Enclosing the natural occupation numbers of cis-HAsAsH

HAsAsH is a chain H–As–As–H with dihedral angle τ (0° is cis), with its middle bond along z, lying in the yz plane when planar. It has As–H = 1.53 Å, As–As = 2.27 Å, ∠HAsAs = 98° and τ = 0°. Ĥ is the Coulomb Hamiltonian of 10 electrons (58 more are frozen) in 9 orbitals: 11b₂² 12a₁² 12b₂² 13a₁² 5b₁² of Hartree–Fock (RHF) in cc-pVDZ, and the span of their 4 most occupied MP2 natural virtuals. Its rounded integrals define a finite-basis problem, not the continuum one. Energies are in mEh, with totals counted from E(RHF) = −4469.484 Eh. The Fock levels are 11b₂ −702 (75% on As), 12a₁ −509 (61% on As), 12b₂ −396 (68% on As), 13a₁ −368 (100% on As), 5b₁ −322 (100% on As), 5a₂ 31 (100% on As), 13b₂ 235 (98% on As), 14a₁ 260 (52% on As) and 14b₂ 387 (60% on As). Percentages are uncertified weights of orbitals on sets of like atoms and, below, of vectors in excitations i → a of the RHF determinant (only the largest are listed).

ψ is the lowest of 1402 ¹A₁ states (in C₂v), and n₁ ≥ … ≥ n₉ are the eigenvalues of its spin-summed one-electron density matrix. Given sharp floors L under its energy and β under the next level, bound them from the energies E and occupations of trial states φ: the normalized Møller–Plesset wavefunctions through a given order. Bounds are rounded outwards. Widths are taken from the printed bounds; other table entries, intermediate steps and diagnostics use unrounded values.

As an exception, sums of occupations come from their rounded bounds. The margin (±) from Weyl's inequality is rounded up.

The second ¹A₁ level (64% 5b₁² → 5a₂²), rounded down, is β = 220. A verified Cholesky factorization of Ĥ − β plus a rank-one term proves that only ψ lies below it (this step needs the whole matrix, and is not timed below). A converged Temple bound gives L ≈ −79.898. By Eckart, the angle between φ and ψ has sin²θ ≤ (E − L)/(β − L). Half of any orbital's occupation is a probability, sin²α, and no measurement separates two states by more than their angle, so α moves by at most θ. By min–max this holds for each n_k.

Order 2 lies 2.4945 above L, so θ ≤ arcsin √(2.4945/299.898) ≈ 0.09133. Its n₆ = 0.0888 has α = 0.2123, so ψ's lies between 2 sin²(0.2123 − θ) and 2 sin²(0.2123 + θ), in [0.029, 0.179]. Its n₅ = 1.9177 has α = 1.3666, so ψ's lies between 2 sin²(1.3666 − θ) and 2 sin²(1.3666 + θ), in [1.830, 1.975]. Weyl's inequality with the trace distance gives only n₆ = 0.0888 ± 0.183, which does not even prove it positive. The last column divides by the uncertified true n₆ = 0.123.
φ | dimension | ms to find φ | E − L | θ ≤ | true θ (uncertified) | n₅ of φ | of ψ | n₆ of φ | of ψ | width/n₆
RHF | 1 | <0.1 | 79.9 | 0.543 | 0.33 | 2 | [1.467, 2] | 0 | [0, 0.533] | 4.3
order 1 | 72 | 2 | 11.2 | 0.195 | 0.14 | 1.9512 | [1.763, 2] | 0.0530 | [0, 0.246] | 2.0
order 2 | 734 | 4 | 2.49 | 0.0914 | 0.066 | 1.9177 | [1.830, 1.975] | 0.0888 | [0.029, 0.179] | 1.2
order 3 | 1351 | 6 | 0.652 | 0.0467 | 0.035 | 1.9017 | [1.857, 1.939] | 0.1057 | [0.067, 0.152] | 0.69
order 4 | 1402 | 8 | 0.182 | 0.0247 | 0.019 | 1.8937 | [1.870, 1.915] | 0.1140 | [0.092, 0.138] | 0.37
order 6 | 1402 | 12 | 0.0158 | 0.00727 | 0.0056 | 1.8871 | [1.880, 1.894] | 0.1207 | [0.113, 0.128] | 0.12
order 8 | 1402 | 16 | 0.00140 | 0.00216 | 0.0016 | 1.8851 | [1.8831, 1.8872] | 0.1226 | [0.1205, 0.1247] | 0.034

With order 8's θ ≤ 0.00216:
occupation | φ's natural orbital | in φ | α | in ψ
n₁ | 100% 11b₂ | 1.9889 | 1.4961 | [1.9882, 1.9896]
n₂ | 76% 12a₁ | 1.9765 | 1.4623 | [1.9755, 1.9775]
n₃ | 100% 12b₂ | 1.9693 | 1.4466 | [1.9682, 1.9704]
n₄ | 76% 13a₁ | 1.9636 | 1.4355 | [1.9624, 1.9648]
n₅ | 100% 5b₁ | 1.8851 | 1.3288 | [1.8831, 1.8872]
n₆ | 100% 5a₂ | 0.1226 | 0.2502 | [0.1205, 0.1247]
n₇ | 100% 13b₂ | 0.0390 | 0.1400 | [0.0377, 0.0402]
n₈ | 100% 14a₁ | 0.0334 | 0.1296 | [0.0322, 0.0346]
n₉ | 100% 14b₂ | 0.0216 | 0.1041 | [0.0207, 0.0225]

The weak occupations, from n₆ on, add up to [0.211, 0.222], while 10 less the others gives [0.210, 0.223]. Between 0.02 and 1.98, a common rule for choosing active orbitals, lie n₂ to n₉, and provably no others. Lowering L by 0.1 would widen n₆ to [0.105, 0.141], by 1 to [0.073, 0.184] and by 10 to [0.009, 0.349].

Varying As–As, with new orbitals, order 8 gives:
As–As | E − L | β − L | θ ≤ | n₅ of φ | of ψ | n₆ of φ | of ψ
2.00 Å | 0.000267 | 349 | 0.000875 | 1.9350 (5b₁) | [1.9343, 1.9357] | 0.0736 (5a₂) | [0.0729, 0.0743]
2.27 Å | 0.00140 | 300 | 0.00216 | 1.8851 (5b₁) | [1.8831, 1.8872] | 0.1226 (5a₂) | [0.1205, 0.1247]
2.70 Å | 0.0203 | 182 | 0.0106 | 1.7414 (5b₁) | [1.727, 1.756] | 0.2641 (5a₂) | [0.249, 0.279]
3.10 Å | 0.0988 | 124 | 0.0283 | 1.5231 (5b₁) | [1.474, 1.571] | 0.4800 (5a₂) | [0.432, 0.530]
3.60 Å | 0.697 | 96 | 0.0855 | 1.1934 (5b₁) | [1.023, 1.358] | 0.8073 (5a₂) | [0.643, 0.977]

So n₆ rises at each step from 2.00 Å to 3.60 Å.